Whole electrons as constraints: CH₃BH as the B–C bond stretches, (5e, 6o)

The model geometry is Cs, with these bond lengths in Å: B–C 1.55; B–H1 1.20; C–H2, C–H3 1.10; C–H4 1.10. Angles: H4–C–B 116°, H2–C–B 109°, H1–B–C 127°. Dihedrals: H2–C–B–H1 57°, H4–C–B–H1 180°. From there B–C is set to r = 1.55, 3.1, 3.9 and 5 Å, the pieces moving rigidly. At each point H is the Coulomb Hamiltonian of 5 electrons in the 6 active orbitals of a ²A′ CASSCF/cc-pVDZ solution, with 5 inner orbitals (4 a′, 1 a″) kept full. This finite model is defined by its integrals in double precision, and its lower bounds say nothing about the continuum.

The active orbitals are rotated to diagonalize their Löwdin population on one side of the bond, A (B and H1), assigned to A if that exceeds ½, and made natural within each side. At 5 Å, A has orbitals 1, 2, 3, 4 and 5 of these (Cs labels):
1 (a′): σ(B–H1); H1 1s 51%, B 2p 31%
2 (a′): on B; B 2s 69%, B 2p 30%
3 (a″): B 2p
4 (a′): B 2p
5 (a′): σ*(B–H1); H1 1s 48%, B 2p 35%
6 (a′): on C; C 2p 85%, C 2s 12%

E(r) is H's lowest doublet eigenvalue, in millihartree (mEh) from −64.842 hartree, and the stretching energy is E(5 Å) − E(1.55 Å). Do the density-matrix lower bounds share out fractions of an electron, and what does it buy to forbid that?

Energy bounds are rounded outwards (lower ones down, upper ones up). The gaps and percentages that follow come from the printed numbers, and are rounded up where marked ≤.

⟨H⟩ is linear in the one- and two-electron density matrices (the moments), so its minimum under conditions that every state obeys is a lower bound, here certified in interval arithmetic. The minimizing moments are called the optimum. With annihilators a, occupations n = a†a and their total N, ⟨B†B⟩ ≥ 0 for any linear combination B of monomials aa (D), a†a† (Q) or a†a (G). For aaa (T1) or a†aa (T2), the three-electron terms cancel in ⟨B†B + BB†⟩ ≥ 0. With S_z = S = 1/2, the sum rules are ⟨X(N↑ − 3)⟩ = ⟨X(N↓ − 2)⟩ = ⟨XS₊⟩ = 0 for X = 1 or a†a.

A count K, meaning a sum of occupations with integer coefficients, has integer eigenvalues, so ⟨(K − j)(K − j − 1)⟩ ≥ 0 for every whole j. This cut is linear in the moments. It says that if ⟨K⟩ has the fractional part f, then K's variance is at least f(1 − f), where G only asks for 0.

Full CI gives a numerically exact trial state Ψ, and a stretching energy of 117.055 mEh. Each lower bound below is followed by its gap to the trial energy, as a share of that. N_A counts the active electrons on A, and is listed by its mean and variance (rounded and uncertified).
r | E ≤ | N_A in Ψ | E ≥ by DQG | its N_A | E ≥ by DQG+T1+T2 | its N_A
1.55 Å | 0.294 | 3.893, 0.419 | −1.82 (1.8%) | 3.894, 0.417 | 0.290 (0.0034%) | 3.893, 0.419
3.1 Å | 119.504 | 3.997, 0.038 | 116.59 (2.5%) | 3.996, 0.041 | 119.489 (0.013%) | 3.997, 0.038
3.9 Å | 117.849 | 4.001, 0.003 | 116.063 (1.5%) | 4.000, 0.004 | 117.846 (0.0026%) | 4.001, 0.003
5 Å | 117.349 | 4.000, 0.000 | 115.727 (1.4%) | 4.000, 0.000 | 117.347 (≤ 0.0018%) | 4.000, 0.000
At 5 Å neither optimum clearly breaks the cut for N_A, but other counts can still be too sharp.

At 5 Å, Ψ has the leading weights |220001⟩ 0.918, |202001⟩ 0.037, |200201⟩ 0.036, |020021⟩ 0.0069 (digits are occupations), and the mean occupations 1.98, 1.85, 0.07, 0.07, 0.02, 1.00. The DQG optimum has 1.98, 1.84, 0.08, 0.08, 0.02, 1.00. A search over coefficients 0 and ±1 now adds, at first one at a time, cuts that are violated by over 0.001 (n with no arrow counts both spins). Each line describes the optimum under the cuts above it, only the first few are shown, and a sum marked ≈ was taken before rounding. From DQG, each line's cut is the best of up to six tried.

From DQG, where E ≥ 115.727:
K = n₁ + n₅ − n₂↑ has the mean 1.0742 and the variance 0.0624, below 0.0742×0.9258 = 0.0687 (in Ψ, 1.0752 and 0.0733). Imposing ⟨(K − 1)(K − 2)⟩ ≥ 0 gives E ≥ 115.853, with 7.8% of the gap closed.
K = n₁↑ + n₂↑ + n₄↑ + n₅↓ − n₁↓ − n₄↓ − n₅↑ − n₆↓ has the mean 0.9236 and the variance 0.0672, below 0.9236×0.0764 = 0.0706 (in Ψ, 0.9256 and 0.0691). Imposing ⟨K(K − 1)⟩ ≥ 0 gives E ≥ 115.863, with 8.4% of the gap closed so far.
K = n₂ + n₃↑ + n₄↓ has the mean 1.9239 and the variance 0.0675, below 0.9239×0.0761 = 0.0703 (in Ψ, 1.9251 and 0.0702). Imposing ⟨(K − 1)(K − 2)⟩ ≥ 0 gives E ≥ 115.878, with 9.3% of the gap closed so far.
K = n₂ + n₃↓ + n₄↑ has the mean 1.9240 and the variance 0.0677, below 0.9240×0.0760 = 0.0702 (in Ψ, 1.9252 and 0.0703). Imposing ⟨(K − 1)(K − 2)⟩ ≥ 0 gives E ≥ 115.913, with 11% of the gap closed so far.
K = n₁↓ + n₅↓ − n₂↑ − n₆↑ has the mean −0.9238 and the variance 0.0694, below 0.0762×0.9238 = 0.0704 (in Ψ, −0.9251 and 0.0702). Imposing ⟨K(K + 1)⟩ ≥ 0 gives E ≥ 115.932, with 13% of the gap closed so far.

At 3.1 Å, the orbitals are 1 [σ(B–H1), a′], 2 [on B, a′], 3 [B 2p, a′], 4 [B 2p, a″], 5 [σ*(B–H1), a′] and 6 [on C, a′], with the first 5 on A. Ψ has the leading weights |220001⟩ 0.856, |202001⟩ 0.035, |200201⟩ 0.035, |211001⟩ 0.026, and the mean occupations 1.98, 1.81, 0.12, 0.07, 0.02, 1.00. The DQG optimum has 1.98, 1.79, 0.13, 0.08, 0.02, 1.00.

From DQG, where E ≥ 116.59:
K = n₁↑ + n₅↑ − n₂↓ has the mean 0.1329 and the variance 0.1122, below 0.1329×0.8671 = 0.1152 (in Ψ, 0.1158 and 0.1042). Imposing ⟨K(K − 1)⟩ ≥ 0 gives E ≥ 116.63, with 1.4% of the gap closed.
K = n₁↓ + n₅↓ − n₂↑ has the mean 0.0782 and the variance 0.0699, below 0.0782×0.9218 = 0.0721 (in Ψ, 0.0779 and 0.0751). Imposing ⟨K(K − 1)⟩ ≥ 0 gives E ≥ 116.65, with 2.1% of the gap closed so far.
K = n₃↓ + n₄↑ − n₄↓ has the mean 0.0490 and the variance 0.0447, below 0.0490×0.9510 = 0.0466 (in Ψ, 0.0419 and 0.0401). Imposing ⟨K(K − 1)⟩ ≥ 0 gives E ≥ 116.67, with 2.7% of the gap closed so far.

The lower bounds after up to 16 such cuts each (at most 12 a round), with the share of each gap that the cut for N_A alone closes, and that all of them close (– if the search found none violated by over 0.001 at the start, or there was no gap):
r | DQG and cuts | N_A alone | all cuts | DQG+T1+T2 and cuts | N_A alone | all cuts
1.55 Å | −1.82 (1.8%) | – | – | 0.290 (0.0034%) | – | –
3.1 Å | 116.67 (2.4%) | – | 2.7% | 119.489 (0.013%) | – | –
3.9 Å | 116.265 (1.4%) | – | 11% | 117.846 (0.0026%) | – | –
5 Å | 115.932 (1.2%) | – | 13% | 117.347 (≤ 0.0018%) | – | –

At 5 Å, DQG with cuts (11 s, the whole search included) is still looser than DQG+T1+T2 without (4.6 s). In this orbital space the stretching energy is at least 115.727 − 0.294 = 115.433 mEh by DQG, and at least 117.347 − 0.294 = 117.053 by DQG+T1+T2.